A random-field ferromagnet on the square-octagon lattice, repeating every 36 sites

The infinite square-octagon lattice consists of the integer points (x, y) with exactly one coordinate divisible by 3, with metric R² = x² + y². Spins σ = ±1 have H = −Σ J σσ′ − Σ η σ, with bonds on the pairs at R² = 1 and those at 2. The couplings have periods (9,0) and (0,9). A cell's sites are a (1,0), b (2,0), c (4,0), d (5,0), e (7,0), f (8,0), g (0,1), h (3,1), i (6,1), j (0,2), k (3,2), l (6,2), m (1,3), n (2,3), o (4,3), p (5,3), q (7,3), r (8,3), s (0,4), t (3,4), u (6,4), v (0,5), w (3,5), x (6,5), y (1,6), z (2,6), A (4,6), B (5,6), C (7,6), D (8,6), F (0,7), G (3,7), K (6,7), L (0,8), M (3,8), N (6,8). Two letters name a bond, which may cross into the next cell. Unless listed, J = 1 and η = 0.

Sample 1: η = −1 on e, m, F, L, M; η = 1 on i, z; η = −2 on p, A, D, N; η = 2 on w; η = −3 on g, h, j, l, o, C; η = 3 on a, b, t, B, K.
Sample 2: η = −1 on t, A; η = 1 on j, n, p, v, B, M; η = −2 on d, x, y, G; η = 2 on g, h, k, q, u, C, N; η = −3 on c, e, D, F; η = 3 on m, r, z, L.
Sample 3: η = −1 on e, r; η = 1 on p, w, z, M; η = 2 on g, i, n; η = −3 on D; η = 3 on A.
Sample 4: η = −1 on h, w, x, B, C; η = 1 on d, f, n, D, F, N; η = −2 on c, j, q; η = 2 on a, b, g, m, p; η = −3 on r, t, v; η = 3 on e, u, L.

Bound each sample's ground-state energy per cell, E₀, over all configurations of the infinite lattice.

Per cell, E = −S + 2W, where S is the sum of the strengths |J| and |η|, and W is that sum over the broken (positive) terms. A path of bonds between opposite fields, written [a…b], must break a bond or an end's field. If such paths are weighted so that those through each term add to at most its strength, their total weight is at most W. Those tried here repeat no letter and have at most 6 terms.

Sample 1 has S = 104. Its shortest candidates have 3 terms ([AB], [CK], [KN], [aL], [ag], [bM], [bh], [ei], [il], [ot], [wA]), and the best weights give W ≥ 10. Breaking ag, aL, bh, bM, ot, wA, AB, CK, KN, i in every cell (a single letter is a field) would pay for these, but gives [mnt] no break. Allowing up to 4, 5 terms (34, 74 candidates) gives 13, 14.
The certificate puts weight 1 on [ag], [aL], [bh], [il], [ot], [wA], [AB], [CK], [KN], [mnt], [zGM], [BxC], [bMch], [wzyF]. So E₀ ≥ −104 + 2·14 = −76.
Setting σ = +1 only on a, b, t, w, z, B, K breaks ag, aL, bh, bM, nt, ot, wA, xB, yz, zG, AB, CK, KN, i, so W = 14 and E₀ = −76. The shortest paths proved 71% of W.

Sample 2 has S = 108. Its shortest candidates have 3 terms ([AB], [CD], [FL], [GM], [cM], [ch], [dN], [eN], [nt], [ux], [vD], [vy], [xB], [xC], [yz], [zG]), and the best weights give W ≥ 13. Breaking ch, dN, eN, nt, ux, xC, yz, zG, CD, FL, v, B, M in every cell would pay for these, but gives [efL] no break. Allowing up to 4, 5 terms (39, 93 candidates) gives 15, 17.
The certificate puts weight 1 on [ch], [cM], [dN], [eN], [nt], [ux], [vD], [xC], [yz], [zG], [CD], [FL], [efg], [zwA], [BAG], [dilp], [rsvy]. So E₀ ≥ −108 + 2·17 = −74.
Setting σ = −1 only on c, d, e, i, y, D, F breaks ch, cM, dN, ef, eN, il, vy, vD, yz, CD, FL, t, x, A, G, so W = 17 and E₀ = −74. The shortest paths proved 76% of W.

Sample 3 has S = 72. Its shortest candidate has 3 terms ([ei]), and the best weights give W ≥ 1. Breaking ei in every cell would pay for it, but gives [efg] no break. Allowing up to 4, 5, 6 terms (3, 12, 26 candidates) gives 2, 3, 5.
The certificate puts weight 1 on [ei], [gjr], [zyvD], [gaLFD], [ABKCD]. So E₀ ≥ −72 + 2·5 = −62.
Setting σ = +1 on the whole cell breaks e, r, D, so W = 5 and E₀ = −62. The shortest paths proved 20% of W.

Sample 4 has S = 99. Its shortest candidates have 3 terms ([CD], [bh], [cd], [gj], [jm], [nt], [qu], [ux], [vD]), and the best weights give W ≥ 8. Breaking bh, cd, gj, jm, nt, qu, ux, D in every cell would pay for these, but gives [bMc] no break. Allowing up to 4, 5 terms (37, 88 candidates) gives 14, 15.
The certificate puts weight 1 on [bh], [cd], [gj], [jm], [nt], [qu], [ux], [CD], [bMc], [msr], [pot], [plq], [vyF], [BKN], [vDFL]. So E₀ ≥ −99 + 2·15 = −69.
Setting σ = +1 only on a, b, d, e, f, g, i, l, p, u, D, F, L, N breaks bh, bM, cd, gj, lq, op, qu, ux, vD, yF, CD, KN, m, n, so W = 15 and E₀ = −69. The shortest paths proved 53% of W.

All this took 0.2 s, with the cell's paths already listed.